Local-energy lower bounds in the S sector of (τ⁻, p̄, t)

Particle 1 is a tau of mass 1.894, 2 is an antiproton of mass 1, and 3 is a triton of mass 2.994, idealized as nonrelativistic point charges in continuous space. With ħ, e and the antiproton's mass set to 1,
H = p₁²/3.788 + p₂²/2 + p₃²/5.988 − 1/r₁ − 1/r₂ + 1/r₁₂,
where r₁ and r₂ are measured from particle 3 and p₃ = −p₁ − p₂.
The S sector has L = 0 and even parity. Its continuum starts at E∞ = −0.58005687…, the 1s energy of (τ⁻, t), whose reduced mass is about 1.160. Bound the bottom E₁ of its spectrum from below without knowing any higher level, with gaps relative to |E∞|.

Bounds are rounded outwards (lower ones down, upper ones up). Gaps come from the printed numbers, as does the final percentage, which is rounded up.

Barta's inequality. Take φ = exp(−S), which needn't be normalizable. Writing ψ = φf gives ⟨H⟩ = ∫ |φ|² Σᵢ|∇ᵢf|²/(2mᵢ) + ⟨Hφ/φ⟩, so E₁ is at least the infimum of the local energy Hφ/φ = V + Σᵢ(ΔᵢS − |∇ᵢS|²)/(2mᵢ). The poles of the potential V cancel if S's slope in each distance is exactly that pair's reduced mass times its attraction, here 1.1601137 × 1, (1497/1997) × 1 and −(947/1447) × 1. That gives S₀ ≈ 1.16011r₁ + 0.749624r₂ − 0.654457r₁₂ and, with θᵢ the angle at particle i,
Hφ/φ ≈ −1.282 + 0.401 cos θ₁ + 0.491 cos θ₂ − 0.290 cos θ₃.
This is least on a straight line, since a stationary triangle would need all three cosines' coefficients to share a strict sign. With particle 1, 2 or 3 in the middle it is −1.482, −1.662 or −0.100, so E₁ ≥ −1.67. Dropping the repulsion and p₃² gives −1.447, which is better. From above, 126 Hylleraas terms reach only −0.5800029, so the bound is E₁ ≤ E∞ ≤ −0.5800568.

Cubic corrections. Take S = S₀ + P/(ℓ² + r₁² + r₂²) with ℓ = 2, where the cubic P leaves those slopes unchanged wherever two particles meet. Hφ/φ is concave in P, so the best P solves a convex problem. Its terms were dropped one at a time, always the one least missed on a sample of triangles. The table admits them in the reverse order, and gives the best bound so far:
term added | E₁ ≥ | gap/|E∞|
r₁₂² | −1.67 | 1.9
r₁(r₂² − r₁₂²) | −1.485 | 1.6
r₂(r₁² − r₁₂²) | −1.257 | 1.2
r₁³ | −1.244 | 1.1
r₂³ | −1.059 | 0.83
r₁₂³ | −1.055 | 0.82
[r₁r₂(r₁ + r₂ − r₁₂) + r₁₂(r₁² + r₂²)/2] | −0.883 | 0.52
r₂² | −0.869 | 0.50
r₁² | −0.834 | 0.44
r₁₂(r₁² − r₂²) | −0.832 | 0.43
With all the terms, ℓ = 0.8 gives −0.927, ℓ = 5 gives −0.871 and ℓ = 10 gives −1.091.

Certificates. Clearing denominators turns Hφ/φ − E into a polynomial of degree 11, and its Bernstein coefficients are checked to be nonnegative on boxes of size and shape that cover all triangles, however large. With P's coefficients rounded, which can cost a little,
P = 0.87r₁₂² − 0.36r₁(r₂² − r₁₂²) − 0.16r₂(r₁² − r₁₂²) proves E₁ ≥ −1.265;
P = 0.75r₁₂² − 0.27r₁³ − 0.3r₂³ − 0.16r₁(r₂² − r₁₂²) − 0.16r₂(r₁² − r₁₂²) proves E₁ ≥ −1.061;
P = 0.97r₁² + r₂² + 0.46r₁₂² − 0.71r₁³ − 0.73r₂³ − 0.31r₁₂³ − 0.51r₁(r₂² − r₁₂²) − 0.63r₂(r₁² − r₁₂²) + 0.6[r₁r₂(r₁ + r₂ − r₁₂) + r₁₂(r₁² + r₂²)/2] proves E₁ ≥ −0.839. On a few triangles, the local energy of S₀ compares as follows with that for the last P, whose three parts use the unrounded slopes:
r₁, r₂, r₁₂ | Hφ/φ for S₀ | S's three slopes | V | terms linear in S | quadratic term | Hφ/φ
0.7, 1.4, 0.7 | −1.48 | 1.18, 0.561, −0.334 | −0.71 | 1.21 | −1.14 | −0.64
0.7, 1.4, 2.1 | −0.10 | 1.26, 0.759, −0.161 | −1.67 | 1.94 | −0.54 | −0.27
0.7, 3.5, 2.8 | −1.48 | 1.17, 0.0324, 0.0614 | −1.3571 | 1.4339 | −0.5673 | −0.4905
0.7, 3.5, 4.2 | −0.10 | 1.24, 0.123, 0.0225 | −1.48 | 1.50 | −0.64 | −0.62
1.4, 0.7, 0.7 | −1.66 | 0.949, 0.787, −0.352 | −0.71 | 1.28 | −1.25 | −0.68
1.4, 2.1, 2.8 | −0.50 | 1.02, 0.420, 0.00504 | −0.833 | 0.541 | −0.535 | −0.827
2.8, 3.5, 0.7 | −1.48 | 0.932, 0.290, −0.429 | 0.79 | −0.46 | −0.75 | −0.42
3.5, 1.4, 2.8 | −1.25 | 0.445, 0.749, −0.0206 | −0.64 | 0.72 | −0.53 | −0.45

What holds the cubic bound down at ℓ = 2. The dual optimum (uncertified) is a distribution over the triangles where Hφ/φ is least. Each row merges nearby triangles and shows the heaviest:
weight | r₁, r₂, r₁₂
52% | 1.51, 2.18, 3.10
26% | infinitely large, as 1.00 : 1.00 : ≈ 0 (flat)
8% | ≈ 0, 1.98, 1.98 (flat)
8% | 0.840, 0.840, ≈ 0 (flat)
5% | 1.72, ≈ 0, 1.72 (flat)
1% | infinitely large, as 1.00 : ≈ 0 : 1.00 (flat)
< 1% | all others

Higher degrees. Take S = S₀ + P/(ℓ² + r₁² + r₂²)ⁿ, with P of degree 2n + 1 and ℓ from a coarse scan:
n | coefficients | ℓ | E₁ ≥ | gap/|E∞| | seconds
1 | 10 | 2 | −0.832 | 0.43 | 1
2 | 40 | 2 | −0.5938 | 0.024 | 10
3 | 98 | 2 | −0.58015 | 1.6e-4 | 90
So −0.58015 ≤ E₁ ≤ −0.5800568. That doesn't decide whether the p̄ binds, but any binding is under 0.017% of |E∞|.